Free energy of a spin-1 Heisenberg cluster of seven sites

Quantum spins a, b, c, d, e, f, g of size 1 have H = ΣJ S·S′ = −2 (a·b + a·f + a·g + d·e + e·f) + b·c + c·d + c·e + c·f. With ħ and Boltzmann's constant 1, bound F = −T ln Z at T = 3.

Bounds are rounded outwards (lower ones down, upper ones up), and the gaps between them come from the printed numbers.

There are 3⁷ = 2187 states. With X = S(S + 1) = 2, the means mₙ of Hⁿ over them are m₁ = 0, m₂ = ΣJ²XX′/3 = (5×4×2² + 4×2²)/3 = 32 and, with two triangles, cde and cef, m₃ = (2/3)ΣΠ(JX) − ΣJ³XX′/6 = (2/3)(−2×16) − (−144)/6 = 8/3. Exact integer traces give the next ones as 24896/9, 8200/27, 3207632/9, 4356296/81.

Adding angular momenta, −2 a·(b + f + g) ≥ −6, c·(b + d + e + f) ≥ −5 and −2 e·(d + f) ≥ −4, so H ≥ −15. Likewise −2 a·(b + f + g) ≤ 8, c·(b + d + e + f) ≤ 4 and −2 e·(d + f) ≤ 6, so H ≤ 18.

Z/2187 is the mean over the spectrum of φ(x) = exp(−(1/3)x), whose derivatives alternate in sign. A Gauss, Radau or Lobatto rule replaces the spectrum by a few weighted nodes with the same first K moments. It fixes none, one or both of those two ends as nodes, and the others are the roots of an orthogonal polynomial. By Hermite's remainder it overestimates Z if it has a node at −15, and otherwise underestimates it.
K = 2: Radau gives (32/257) φ(−15) + (225/257) φ(32/15) ≈ 18.48 + 0.43, so F ≥ −31.890.
   Radau gives (81/89) φ(−16/9) + (8/89) φ(18) ≈ 1.646 + 0.0002, so F ≤ −24.566.
K = 3: Lobatto gives (664/8635) φ(−15) + 0.8782 φ(20/51) + (222/4939) φ(18) ≈ 11.412 + 0.771 + 0.0001, so F ≥ −30.572.
   Gauss, from the roots of 12x² − x − 384, gives 0.503683 φ((1 − √18433)/24) + 0.4963 φ((1 + √18433)/24) ≈ 3.2739 + 0.0743, so F ≤ −26.696.
K = 4: Radau, from the roots of 777x² − 3331x − 17896, gives 0.033679 φ(−15) + 0.6321 φ(−3.113) + 0.3342 φ(7.400) ≈ 4.998 + 1.784 + 0.028, so F ≥ −28.827.
   Radau, from the roots of 1743x² + 5734x − 45324, gives 0.3689 φ(−7.003) + 0.6143 φ(3.713) + 0.01679 φ(18) ≈ 3.808 + 0.178 + 4×10⁻⁵, so F ≤ −27.219.
K = 5: Lobatto, from the roots of x² − 1.096354x − 24.28341, gives 0.023905541 φ(−15) + 0.51720811 φ(−4.410039) + 0.44986714 φ(5.506393) + 0.0090192088 φ(18) ≈ 3.5479 + 2.2495 + 0.0718 + 2×10⁻⁵, so F ≥ −28.381.
   Gauss, from the roots of 70551x³ + 492x² − 6098783x − 203880, gives 0.18421 φ(−9.2843) + 0.6298 φ(−0.03343) + 0.1860 φ(9.311) ≈ 4.068 + 0.637 + 0.008, so F ≤ −27.721.
K = 6: Radau, from the roots of x³ − 6.281x² − 59.49x + 141.9, gives 0.01502 φ(−15) + 0.3279 φ(−6.422) + 0.5442 φ(2.080) + 0.1129 φ(10.62) ≈ 2.229 + 2.789 + 0.272 + 0.003, so F ≥ −28.071.
   Radau, from the roots of x³ + 4.5812x² − 71.397x − 121.84, gives 0.12434 φ(−10.345) + 0.5814 φ(−1.600) + 0.2896 φ(7.363) + 0.004642 φ(18) ≈ 3.910 + 0.991 + 0.025 + 1×10⁻⁵, so F ≤ −27.854.

Twenty traces took 5 s. Gaps are relative to −T ln 2187 − F, which is 4.90 at the last row's midpoint, and some odd K are skipped.
K | F ≥ | F ≤ | gap
6 | −28.071 | −27.854 | 4.4%
7 | −28.007 | −27.938 | 1.4%
8 | −27.977 | −27.957 | 0.41%
9 | −27.9707 | −27.9659 | 0.098%
10 | −27.9686 | −27.9674 | 0.024%
12 | −27.968187 | −27.968141 | 0.00094%
14 | −27.9681697 | −27.9681682 | 3.1×10⁻⁵%
For the lower bound at K = 6, the bond-by-bond floor −18 gives −28.200, and the floor −14.89 from a certified diagonalization gives −28.067.

The susceptibility has χT = tr M²e^(−H/T)/Z, with M = ΣSᶻ. The same rules bound that trace, on the spectrum weighted by M², and it is divided by the opposite bound on Z. The mean of M² over all states is ΣX/3 = 14/3, that of M²H is (2/9)ΣJXX′ = −16/3, and higher powers of H give 4192/27, −3920/9, 1146320/81, −13873136/243. With K = 12:
T | F ≥ | F ≤ | χT ≥ | χT ≤
12 | −93.607 | −93.606 | 5.125 | 5.126
6 | −48.742 | −48.741 | 5.597 | 5.598
3 | −27.969 | −27.968 | 6.519 | 6.520
3/2 | −19.69 | −19.67 | 7.94 | 8.05
3/4 | −16.93 | −16.73 | 7.64 | 11.58